Confining the equilibrium size of ¹Σ⁺ in two electrons on charges 3/2, 2 and 1/2 (line)

Two electrons move in the continuum around fixed point charges: X(1), X(2) and X(3) lie on a line in that order, with spacing R. In atomic units Ĥ = h₁ + h₂ + 1/r₁₂ + C/R, with h = −∇²/2 − (3/2)/r_X(1) − 2/r_X(2) − (1/2)/r_X(3). Here C/R is the centres' exact repulsion, so C is 1/1 + 3/1 + (3/4)/2 = 4.375. The point group is C∞v, of whose rotations about the z axis only multiples of 45° are used to sort the states. E(R) is the lowest level in ¹Σ⁺ (totally symmetric). Where is its minimum, with the shape held fixed?

Bounds are rounded outwards (lower ones down, upper ones up), and each chord's constant term comes from its rounded slope. Gaps and the percentage come from the printed numbers, and the gaps are rounded up.

At each size, h is replaced by certified lower bounds on its levels, and 1/r₁₂ by the smaller (Q r₁₂ Q)⁻¹ on a set Q of orbital pairs. That is Bazley's lower bound on E, and it also gives a ρ below the next level. A normalized ψ of K correlated Gaussians gives the upper bound λ, with residual r = (Ĥ − λ)ψ. For a shift c that makes Ĥ + c positive, (Ĥ − E)(Ĥ − ρ)/(Ĥ + c) ≥ 0. This weighted form of Temple's inequality puts E within the gap μ(ρ + c)/(ρ − λ) of λ, for a certified μ ≥ ⟨r|(Ĥ + c)⁻¹|r⟩, rounded up far enough to cover the rounding of λ. An uncertified scan with a small basis locates the well and guides the choice of sizes. At R = 2.07, where ρ = −2.376 and c = 9.687:

K | λ | weighted gap
8 | −2.831 | 0.0613·7.311/0.455 ≤ 0.985
16 | −2.856 | 0.0125·7.311/0.480 ≤ 0.191
32 | −2.8605 | 0.00221·7.311/0.4845 ≤ 0.0334
64 | −2.86136 | 0.000239·7.311/0.48536 ≤ 0.00361
128 | −2.861445 | 2.39×10⁻⁵·7.311/0.485445 ≤ 0.000360
256 | −2.8614529 | 2.03×10⁻⁶·7.311/0.4854529 ≤ 0.0000306

The well's lowest upper bound is U = −2.8614529, at R = 2.07. Other sizes, each with its own c, can do with fewer Gaussians where they lie well above that:

R | Bazley | ρ | K | λ | weighted gap | best lower bound L | seconds
0.7 | −1.9069 | 0.188 | 8 | −1.815 | 0.0527·10.638/2.003 ≤ 0.280 | −1.9069 | 7.7
1.25 | −2.8084 | −1.599 | 64 | −2.74802 | 0.000257·7.501/1.14902 ≤ 0.00168 | −2.74970 | 8.5
1.6 | −2.8958 | −2.036 | 64 | −2.84054 | 0.000266·7.43/0.80454 ≤ 0.00246 | −2.84300 | 9.1
1.79 | −2.9096 | −2.199 | 128 | −2.855819 | 2.18×10⁻⁵·7.357/0.656819 ≤ 0.000245 | −2.856064 | 18
1.9 | −2.9133 | −2.280 | 256 | −2.8596290 | 2.20×10⁻⁶·7.218/0.5796290 ≤ 0.0000274 | −2.8596564 | 49
1.97 | −2.9130 | −2.322 | 256 | −2.8608478 | 2.23×10⁻⁶·7.258/0.5388478 ≤ 0.0000301 | −2.8608779 | 38
2.01 | −2.9117 | −2.343 | 256 | −2.8612280 | 2.03×10⁻⁶·7.281/0.5182280 ≤ 0.0000286 | −2.8612566 | 46
2.033 | −2.9120 | −2.357 | 256 | −2.8613591 | 2.24×10⁻⁶·7.292/0.5043591 ≤ 0.0000324 | −2.8613915 | 36
2.045 | −2.9114 | −2.362 | 256 | −2.8614045 | 2.37×10⁻⁶·7.299/0.4994045 ≤ 0.0000347 | −2.8614392 | 37
2.07 | −2.9104 | −2.376 | 256 | −2.8614529 | 2.03×10⁻⁶·7.311/0.4854529 ≤ 0.0000306 | −2.8614835 | 34
2.115 | −2.9106 | −2.401 | 256 | −2.8613985 | 1.88×10⁻⁶·7.331/0.4603985 ≤ 0.0000300 | −2.8614285 | 37
2.13 | −2.9122 | −2.410 | 256 | −2.8613445 | 1.95×10⁻⁶·7.337/0.4513445 ≤ 0.0000317 | −2.8613762 | 38
2.155 | −2.9129 | −2.423 | 256 | −2.8612198 | 1.72×10⁻⁶·7.347/0.4382198 ≤ 0.0000289 | −2.8612487 | 34
2.195 | −2.9113 | −2.442 | 256 | −2.8609396 | 1.72×10⁻⁶·7.365/0.4189396 ≤ 0.0000303 | −2.8609699 | 37
2.26 | −2.9149 | −2.480 | 256 | −2.8603128 | 2.19×10⁻⁶·7.185/0.3803128 ≤ 0.0000414 | −2.8603542 | 40
2.35 | −2.9153 | −2.519 | 256 | −2.8591983 | 1.91×10⁻⁶·7.22/0.3401983 ≤ 0.0000406 | −2.8592389 | 34
2.5 | −2.9045 | −2.564 | 128 | −2.857018 | 1.75×10⁻⁵·7.286/0.293018 ≤ 0.000436 | −2.857454 | 14
2.7 | −2.9046 | −2.627 | 128 | −2.854122 | 1.66×10⁻⁵·7.353/0.227122 ≤ 0.000538 | −2.854660 | 15
2.95 | −2.9030 | −2.690 | 128 | −2.851325 | 1.47×10⁻⁵·7.427/0.161325 ≤ 0.000677 | −2.852002 | 17
3.25 | −2.9025 | −2.747 | 256 | −2.850002 | 1.42×10⁻⁶·7.507/0.103002 ≤ 0.000104 | −2.850106 | 37
3.5 | −2.9049 | −2.786 | 256 | −2.851068 | 1.18×10⁻⁶·7.564/0.065068 ≤ 0.000138 | −2.851206 | 32
3.6 | −2.9041 | −2.798 | 256 | −2.852144 | 1.18×10⁻⁶·7.587/0.054144 ≤ 0.000166 | −2.852310 | 41
3.9 | −2.9078 | −2.831 | 256 | −2.857931 | 1.42×10⁻⁶·7.648/0.026931 ≤ 0.000404 | −2.858335 | 37
4.02 | −2.9088 | −2.843 | 256 | −2.861376 | 1.20×10⁻⁶·7.669/0.018376 ≤ 0.000501 | −2.861877 | 39
4.9 | −2.9180 | −2.897 | 256 | −2.89755 | 5.39×10⁻⁷·7.811/0.00055 ≤ 0.00766 | −2.90521 | 35

Scaling lengths by R turns R²Ĥ into a kinetic energy plus R times a fixed potential, so R²E is concave and lies above its chords. Between sizes a and b, R²(E − U) is therefore at least its own chord less |U|(R − a)(b − R). Give each size with L > U the reach w = R√((L − U)/|U|), rounded down. By Cauchy–Schwarz, E stays above U between two sizes whose reaches add up to more than the step between them:

R | L − U | w | w + next w, against the step
0.7 | 0.9545529 | 0.404 | 0.651 > 0.55
1.25 | 0.1117529 | 0.247 | 0.375 > 0.35
1.6 | 0.0184529 | 0.128 | 0.2056 > 0.19
1.79 | 0.0053889 | 0.0776 | 0.1252 > 0.11
1.9 | 0.0017965 | 0.0476 | 0.0755 > 0.07
1.97 | 0.0005750 | 0.0279 | 0.0445 > 0.04
2.01 | 0.0001963 | 0.0166 | 0.02601 > 0.023
2.033 | 0.0000614 | 0.00941 | 0.01388 > 0.012
2.045 | 0.0000137 | 0.00447 | —
2.07 | −0.0000306 | no reach | —
2.115 | 0.0000244 | 0.00617 | 0.01717 > 0.015
2.13 | 0.0000767 | 0.011 | 0.0292 > 0.025
2.155 | 0.0002042 | 0.0182 | 0.0467 > 0.04
2.195 | 0.0004830 | 0.0285 | 0.0727 > 0.065
2.26 | 0.0010987 | 0.0442 | 0.1095 > 0.09
2.35 | 0.0022140 | 0.0653 | 0.1587 > 0.15
2.5 | 0.0039989 | 0.0934 | 0.2244 > 0.2
2.7 | 0.0067929 | 0.131 | 0.3 > 0.25
2.95 | 0.0094509 | 0.169 | 0.373 > 0.3
3.25 | 0.0113469 | 0.204 | 0.413 > 0.25
3.5 | 0.0102469 | 0.209 | 0.412 > 0.1
3.6 | 0.0091429 | 0.203 | 0.331 > 0.3
3.9 | 0.0031179 | 0.128 | —
4.02 | −0.0004241 | no reach | —
4.9 | −0.0437571 | no reach | —

For small R, uniting the centres and dropping the electrons' repulsion (1s², charge 4) gives E ≥ −16 + 4.375/R, which is at least −1.42 up to R = 0.3. Its reach there is 0.212, and 0.616 > 0.4 joins it to R = 0.7. Over R ≤ 3.9, then, E is lowest between R = 2.045 and 2.115 (±1.7%), which proves a local minimum. The chords there, rounded down to R²E ≥ 12.1284288 − 11.7824152R and 12.5164006 − 11.9698412R, keep E above −2.861569 and −2.861788, so that minimum is in [−2.861788, −2.8614529]. E is at least −2.850106 at R = 3.25 and down to −2.89755 or less at 4.9, so a barrier separates the well from the latter size. Scaling a trial function of kinetic energy T from its own size a gives E(R) ≤ T(a/R)² + (λ − T)(a/R). That is weakest between R = 2.95 and 3.25, where T = 2.8263 and 2.8500, and keeps E below −2.843 all the way. So the barrier is between 0.0113469 and 0.018788 high. The minimum is at least 0.263212 above separated centres with one 1s electron on a charge 2 and one 1s electron on a charge 3/2 (−2 − 9/8 = −3.125). Bazley's bounds alone do not exceed U on both sides, at these sizes.